Bazley's projection for a perturbed oscillator in two dimensions

(a) A particle in two dimensions has H = −∇² + V with V = V₀ + P, V₀ = 4r² and P = 4/(r² + 2)² (ħ²/2m = 1). E₀ is its lowest energy with angular momentum ℓ = 2. Bound E₀ from below using only matrix elements of 1/P.
(b) As in (a), with P = 12/(r² + 2)².

Bounds are rounded outwards (lower ones down, upper ones up). Gaps and percentages come from the rounded numbers as printed.

(a) Writing ψ = r²e^(2iθ)f(r) makes f a radial function in 6 dimensions, with ∇²f = f″ + 5f′/r and weight r⁵.

With V₀ alone the levels are eₙ = 2(4n + 6), so E₀ ≥ 12. As P > 0, Cauchy–Schwarz gives P ≥ Σ|φᵢ⟩(M⁻¹)ᵢⱼ⟨φⱼ| over the first few eigenfunctions, with Mᵢⱼ = (φᵢ, φⱼ/P). This leaves all other levels unmoved. Here 1/P = r⁴/4 + r² + 1. In units of ‖φ₀‖², integrals are averages over e^(−2r²), with ⟨rⁿ⁺²⟩/⟨rⁿ⟩ = (n + 6)/4.

Start with φ₀ = e^(−r²):
  M₀₀ = ⟨1 + r² + r⁴/4⟩ = 1 + 3/2 + 3/4 = 13/4
The lowest level moves to 12 + 4/13 = 160/13, which is under e₁ = 20 and so bounds E₀.

Add φ₁ = (1 − 2r²/3)e^(−r²), of energy 20 and squared norm 1/3:
  M₀₁ = ⟨1 + r²/3 − 5r⁴/12 − r⁶/6⟩ = 1 + 1/2 − 5/4 − 5/4 = −1
  M₁₁ = ⟨1 − r²/3 − 23r⁴/36 + r⁶/9 + r⁸/9⟩ = 1 − 1/2 − 23/12 + 5/6 + 5/2 = 23/12
On this span the operator is diag(e) + M⁻¹diag(‖φ‖²) = [[3104/251, 16/251], [48/251, 5072/251]]. Its characteristic equation 251E² − 8176E + 62720 = 0 has no root below 12.364, which is under e₂ = 28 and so bounds E₀.

Upper bound. Take f = (2 + r²)φ with φ = e^(−5r²/4), where the prefactor cancels the denominator of P. Averaging over the normalized φ², ⟨rⁿ⁺²⟩/⟨rⁿ⟩ = (n + 6)/5, so ⟨r²⟩ = 6/5, ⟨r⁴⟩ = 48/25 and ⟨r⁶⟩ = 96/25. Then
  norm = ⟨r⁴ + 4r² + 4⟩ = 48/25 + 24/5 + 4 = 268/25
  kinetic = ⟨25r⁶/4 + 15r⁴ + 9r²⟩ = 24 + 144/5 + 54/5 = 318/5
  potential = ⟨4r⁶ + 16r⁴ + 16r² + 4⟩ = 384/25 + 768/25 + 96/5 + 4 = 1732/25
and E₀ ≤ (318/5 + 1732/25)/(268/25) = 1661/134 < 12.396.

So 12.364 ≤ E₀ ≤ 12.396, a gap of 8.4% of the shift that P causes (0.379). Numerically (uncertified) E₀ ≈ 12.3786. On the same scale the lower bounds 12.000, 12.307 and 12.364 miss it by 100%, 19% and 3.9%, and the upper by 4.6%.

(b) With V₀ alone the levels are eₙ = 2(4n + 6), so E₀ ≥ 12. Here 1/P = r⁴/12 + r²/3 + 1/3.

Start with φ₀ = e^(−r²):
  M₀₀ = ⟨1/3 + r²/3 + r⁴/12⟩ = 1/3 + 1/2 + 1/4 = 13/12
The lowest level moves to 12 + 12/13 = 168/13, which is under e₁ = 20 and so bounds E₀.

Add φ₁ = (1 − 2r²/3)e^(−r²), of energy 20 and squared norm 1/3:
  M₀₁ = ⟨1/3 + r²/9 − 5r⁴/36 − r⁶/18⟩ = 1/3 + 1/6 − 5/12 − 5/12 = −1/3
  M₁₁ = ⟨1/3 − r²/9 − 23r⁴/108 + r⁶/27 + r⁸/27⟩ = 1/3 − 1/6 − 23/36 + 5/18 + 5/6 = 23/36
On this span the operator is diag(e) + M⁻¹diag(‖φ‖²) = [[3288/251, 48/251], [144/251, 5176/251]]. Its characteristic equation 251E² − 8464E + 67776 = 0 has no root below 13.085, which is under e₂ = 28 and so bounds E₀.

Upper bound. Take f = (2 + r²)φ with φ = e^(−6r²/5), where the prefactor cancels the denominator of P. Averaging over the normalized φ², ⟨rⁿ⁺²⟩/⟨rⁿ⟩ = 5(n + 6)/24, so ⟨r²⟩ = 5/4, ⟨r⁴⟩ = 25/12 and ⟨r⁶⟩ = 625/144. Then
  norm = ⟨r⁴ + 4r² + 4⟩ = 25/12 + 5 + 4 = 133/12
  kinetic = ⟨144r⁶/25 + 336r⁴/25 + 196r²/25⟩ = 25 + 28 + 49/5 = 314/5
  potential = ⟨4r⁶ + 16r⁴ + 16r² + 12⟩ = 625/36 + 100/3 + 20 + 12 = 2977/36
and E₀ ≤ (314/5 + 2977/36)/(133/12) = 26189/1995 < 13.128.

So 13.085 ≤ E₀ ≤ 13.128, a gap of 3.8% of the shift that P causes (1.12). Numerically (uncertified) E₀ ≈ 13.1173. On the same scale the lower bounds 12.000, 12.923 and 13.085 miss it by 100%, 17% and 2.9%, and the upper by 0.96%.